Cutting a 14-site piece of the square lattice into fragments: lower bounds in the Hubbard model

The sites, with one orbital each, lie on a square grid:

 1   2       3
 4   5   6   7   8
         9  10  11
        12  13  14

The 18 nearest-neighbour bonds are 1–2, 4–5–6–7–8, 9–10–11, 12–13–14, 1–4, 2–5, 3–7, 6–9, 7–10, 8–11, 9–12, 10–13 and 11–14. The Hamiltonian is H = −t Σ hᵢⱼ + U Σ nᵢ↑nᵢ↓, where hᵢⱼ = Σσ (c†ᵢσ cⱼσ + h.c.) hops along a bond. Here t = 1 and U = 4, so energies are in units of t.

We bound E₀, the lowest energy of this finite lattice model with 13 electrons, using interacting pieces of at most six sites.

Bounds are rounded outwards (lower ones down, upper ones up), unless marked “about”. Gaps and percentages come from the printed numbers.

From above, the best determinant found gives −8.577 and a matrix-product state of bond dimension 200 gives E₀ ≤ −9.867, with a hopping energy of −14.4. For a lower bound, put xᵢ = nᵢ − 1 and qᵢ = xᵢ²/2. Since Σxᵢ = −1, the on-site terms equal 4Σqᵢ − 2, and any multiple μ(Σxᵢ + 1) can be subtracted. If H is cut into pieces, E₀ is at least the sum of their lowest eigenvalues, each taken over all electron numbers N and spins S (Anderson's bound).

Start with the bonds. Each term is shared equally among those of the 18 pieces that contain it. Here μ = −2.4, which leaves a constant of 0.4. Like pieces share a row.

piece | how many | N, S | energy ≥
−h₁₂ + 2(q₁ + q₂) + 1.2(x₁ + x₂) | 2 | 2, 0 | −1.237
−h₂₅ + 2q₂ + (4/3)q₅ + 1.2x₂ + 0.8x₅ | 7 | 2, 0 | −1.350
−h₃₇ + 4q₃ + q₇ + 2.4x₃ + 0.6x₇ | 1 | 2, 0 | −1.337
−h₅₆ + (4/3)(q₅ + q₆) + 0.8(x₅ + x₆) | 2 | 2, 0 | −1.442
−h₆₇ + (4/3)q₆ + q₇ + 0.8x₆ + 0.6x₇ | 4 | 2, 0 | −1.506
−h₇₈ + q₇ + 2q₈ + 0.6x₇ + 1.2x₈ | 1 | 2, 0 | −1.427
−h₇,₁₀ + q₇ + q₁₀ + 0.6(x₇ + x₁₀) | 1 | 2, 0 | −1.562

So E₀ ≥ 0.4 − 2×1.237 − 7×1.350 − 1.337 − 2×1.442 − 4×1.506 − 1.427 − 1.562 = −24.758. The pieces' ground states disagree: ⟨q₉⟩ is 0.158 in {9, 12} but 0.181 in {9, 10} (the symmetry-averaged trial state has 0.147). Moving a little of a term to the piece where it contributes the higher energy raises the sum.

The next table tunes the shares, then adds a free-electron piece that spans the whole graph (its minimum is −Σ|one-electron levels|), and then lets overlapping pieces trade terms Sᵢ·Sⱼ, xᵢxⱼ and longer hops that cancel in the sum. Each entry has its own tuned μ. A piece that lies inside a larger one is dropped. A linking piece is a bond that those rings miss, with its neighbours if that makes at most six.

pieces | how many | sites in each | equal | tuned | free piece | trades | gap/hopping energy | seconds
bonds | 18 | 2 | −24.71 | −24.51 | −15.72 | −15.72 | 41% | 1.8
stars (a site and its neighbours) | 13 | 3–5 | −14.83 | −13.23 | −13.00 | −12.82 | 21% | 4.5
connected triples | 33 | 3 | −17.51 | −16.69 | −14.34 | −14.11 | 29% | 9.8
squares with linking pieces | 7 | 4–6 | −12.76 | −12.05 | −12.05 | −11.85 | 14% | 4.2
connected sets of four | 58 | 4 | −16.76 | −12.30 | −12.30 | −12.00 | 15% | 80
fused squares (joined in pairs where they share a bond) with linking pieces | 7 | 4–6 | −12.49 | −11.38 | −11.38 | −11.16 | 9.0% | 22

For the fused squares with linking pieces, the three steps remove 42%, 0% and 8% of the equal shares' gap. Without the free piece, the tuned bonds do worse than simply dropping U, which gives about −17.83.

Here is a whole certificate on the fused squares with linking pieces, with the shares from the column “tuned” rounded. Here μ = −1, which leaves a constant of −1. One piece is left with no terms. A piece's slack is its mean in the trial state less its bound.

piece | copies | N, S | energy ≥ | slack
−(h₁₂ + h₁₄) − 0.7(h₂₅ + h₄₅) + 4q₁ + 3.5(q₂ + q₄) + 0.5q₅ + x₁ + 0.9(x₂ + x₄) + 0.3x₅ | 1 | 4, 0 | −1.974 | 0.088
−0.3(h₂₅ + h₄₅) − h₅₆ − 0.4h₆₇ − 0.5h₆₉ + 0.5(q₂ + q₄) + 3.5q₅ + 3.3q₆ + 0.1q₇ + 0.4q₉ + 0.1(x₂ + x₄ + x₉) + 0.7(x₅ + x₆) | 1 | 6, 0 | −1.511 | 0.411
−h₃₇ − 0.4h₆₇ − 0.5(h₇₈ + h₇,₁₀) + 4q₃ + 3.1q₇ + 0.3q₈ + x₃ + 0.7x₇ + 0.1x₈ | 1 | tie, 4 to 6 electrons | −1.499 | 0.208
−0.2(h₆₇ + h₇,₁₀ + h₁₀,₁₃) − 0.5h₆₉ − 0.7h₉,₁₀ − 0.6h₉,₁₂ − 0.3h₁₂,₁₃ + 0.7q₆ + 0.3q₇ + 2.8q₉ + 1.6q₁₀ + 1.9q₁₂ + 0.6q₁₃ + 0.3(x₆ + x₁₀) + 0.1x₇ + 0.6x₉ + 0.4x₁₂ + 0.2x₁₃ | 1 | 5, 1/2 | −1.508 | 0.307
−0.5h₇₈ − 0.3h₇,₁₀ − h₈,₁₁ − 0.8h₁₀,₁₁ − 0.2h₁₀,₁₃ − 0.7h₁₁,₁₄ − 0.4h₁₃,₁₄ + 0.5q₇ + 3.7q₈ + 1.3q₁₀ + 3.5q₁₁ + 0.7q₁₃ + 2.2q₁₄ + 0.2(x₇ + x₁₃) + 0.9x₈ + 0.4x₁₀ + 0.8x₁₁ + 0.5x₁₄ | 1 | 5, 1/2 | −2.192 | 0.345
−0.3(h₉,₁₀ + h₁₁,₁₄) − 0.4h₉,₁₂ − 0.2h₁₀,₁₁ − 0.6(h₁₀,₁₃ + h₁₃,₁₄) − 0.7h₁₂,₁₃ + 0.8q₉ + 1.1q₁₀ + 0.5q₁₁ + 2.1q₁₂ + 2.7q₁₃ + 1.8q₁₄ + 0.3(x₉ + x₁₀) + 0.2x₁₁ + 0.6(x₁₂ + x₁₃) + 0.5x₁₄ | 1 | 5, 1/2 | −1.782 | 0.240

So E₀ ≥ −1 − 1.974 − 1.511 − 1.499 − 1.508 − 2.192 − 1.782 = −11.466. The slacks add up to 1.599, which is this certificate's gap, and 26% of that lies in the piece on {2, 4, 5, 6, 7, 9}. The best entry in the table of all the cuts gives −11.16 ≤ E₀ ≤ −9.867.